Bounds without integrals for a quadratic-plus-quartic potential in three dimensions

(a) A particle in three dimensions has H = −∇² + V with V = 9r⁴ + 9r² (ħ²/2m = 1). E₀ is its lowest energy. Enclose E₀ between the extremes of local energies.
(b) E₀ is its lowest energy with angular momentum ℓ = 1. The rest is as in (a).
(c) E₀ is its lowest energy with angular momentum ℓ = 3. The rest is as in (a).

Bounds are rounded outwards (lower ones down, upper ones up). Gaps and percentages come from the rounded numbers as printed.

(a) The ground state has no node, so work among radial states. Here ∇²ψ = ψ″ + 2ψ′/r, with weight r².

The positive function φ = exp(−∫W dr) has the local energy U = Hφ/φ = V + div W − W², where div W = W′ + 2W/r. Barta's inequality gives E₀ ≥ inf U. If φ has finite energy, its energy is an average of U, so E₀ ≤ sup U too.

With W = br² + ar, U = (9 − b²)r⁴ − 2abr³ + (9 − a²)r² + 4br + 3a, and inf U is largest near a = 3.68 and b = 0.742. For W = 2r²/3 + 11r/3,
  div W = 8r/3 + 11 and W² = 4r⁴/9 + 44r³/9 + 121r²/9
  U = 77r⁴/9 − 44r³/9 − 40r²/9 + 8r/3 + 11
  U − 11 = 77r⁴/9 − 44r³/9 − 40r²/9 + 8r/3 = r(r − 2/3)²(77r/9 + 149/27) + r(r − 4/9)² + 4r/243 ≥ 0
so E₀ ≥ 11.

The same form can make sup U small instead. For W = 3r² + 5r/2,
  div W = 12r + 15/2 and W² = 9r⁴ + 15r³ + 25r²/4
  U = −15r³ + 11r²/4 + 12r + 15/2
  25/2 − U = 15r³ − 11r²/4 − 12r + 5 = (r − 3/5)²(15r + 56/5) + (81/20)(r − 22/45)² ≥ 0
so E₀ ≤ 25/2 = 12.5. Here φ = e^(−r³ − 5r²/4) decays.

With W = kr² + br + a, U = (9 − k²)r⁴ − 2bkr³ + (−2ak − b² + 9)r² + (4k − 2ab)r + 3b − a² + 2a/r, and inf U is largest near a = 0.146, b = 3.00 and k = 1.52. For W = 3r²/2 + 3r + 3/20,
  div W = 6r + 9 + 3/(10r) and W² = 9r⁴/4 + 9r³ + 189r²/20 + 9r/10 + 9/400
  U = 27r⁴/4 − 9r³ − 9r²/20 + 51r/10 + 3591/400 + 3/(10r)
  r(U − 563/50) = 27r⁵/4 − 9r⁴ − 9r³/20 + 51r²/10 − 913r/400 + 3/10 = (r − 3/4)²[(r − 1/3)²(27r/4 + 4847/1350) + 2(r − 1607/6480)² + 9575/839808] + 187r⁴/5400 + 349r³/14400 ≥ 0
so E₀ ≥ 563/50 = 11.26.

So 11.26 ≤ E₀ ≤ 12.50, a gap of 11% of the zero-point energy. Numerically (uncertified) E₀ ≈ 11.373. On the same scale the lower bounds 11.00 and 11.26 miss it by 3.3% and 0.99%, and the upper by 9.9%.

(b) Writing ψ = rYf(r), with Y a spherical harmonic, makes f a radial function in 5 dimensions, with ∇²f = f″ + 4f′/r and weight r⁴.

The positive function φ = exp(−∫W dr) has the local energy U = Hφ/φ = V + div W − W², where div W = W′ + 4W/r.

With W = br² + ar, U = (9 − b²)r⁴ − 2abr³ + (9 − a²)r² + 6br + 5a, and inf U is largest near a = 3.92 and b = 0.800. For W = 2r²/3 + 4r,
  div W = 4r + 20 and W² = 4r⁴/9 + 16r³/3 + 16r²
  U = 77r⁴/9 − 16r³/3 − 7r² + 4r + 20
  U − 292/15 = 77r⁴/9 − 16r³/3 − 7r² + 4r + 8/15 = (r − 4/5)²(77r²/9 + 25r/3 + 5/6) + r³/45 + 11r²/450 ≥ 0
so E₀ ≥ 292/15 > 19.46.

The same form can make sup U small instead. For W = 3r² + 5r/2,
  div W = 18r + 25/2 and W² = 9r⁴ + 15r³ + 25r²/4
  U = −15r³ + 11r²/4 + 18r + 25/2
  64/3 − U = 15r³ − 11r²/4 − 18r + 53/6 = (r − 2/3)²(15r + 19/4) + (25/2)(r − 11/15)² ≥ 0
so E₀ ≤ 64/3 < 21.34. Here φ = e^(−r³ − 5r²/4) decays.

So 19.46 ≤ E₀ ≤ 21.34, a gap of 9.4% of the height above the bottom of the well. Numerically (uncertified) E₀ ≈ 20.040. On the same scale the lower bound misses it by 2.9%, and the upper by 6.5%.

(c) Writing ψ = r³Yf(r), with Y a spherical harmonic, makes f a radial function in 9 dimensions, with ∇²f = f″ + 8f′/r and weight r⁸.

The positive function φ = exp(−∫W dr) has the local energy U = Hφ/φ = V + div W − W², where div W = W′ + 8W/r.

With W = br² + ar, U = (9 − b²)r⁴ − 2abr³ + (9 − a²)r² + 10br + 9a, and inf U is largest near a = 4.30 and b = 0.862. For W = 5r²/6 + 13r/3,
  div W = 25r/3 + 39 and W² = 25r⁴/36 + 65r³/9 + 169r²/9
  U = 299r⁴/36 − 65r³/9 − 88r²/9 + 25r/3 + 39
  U − 347/9 = 299r⁴/36 − 65r³/9 − 88r²/9 + 25r/3 + 4/9 = (r − 1)²(299r²/36 + 169r/18 + 13/36) + (1/3)(r − 1/2)² ≥ 0
so E₀ ≥ 347/9 > 38.55.

The same form can make sup U small instead. For W = 3r² + 5r/2,
  div W = 30r + 45/2 and W² = 9r⁴ + 15r³ + 25r²/4
  U = −15r³ + 11r²/4 + 30r + 45/2
  41 − U = 15r³ − 11r²/4 − 30r + 37/2 = (r − 4/5)²(15r + 31/12) + (56/3)(r − 19/20)² ≥ 0
so E₀ ≤ 41. Here φ = e^(−r³ − 5r²/4) decays.

So 38.55 ≤ E₀ ≤ 41.00, a gap of 6.2% of the height above the bottom of the well. Numerically (uncertified) E₀ ≈ 39.318. On the same scale the lower bound misses it by 2.0%, and the upper by 4.3%.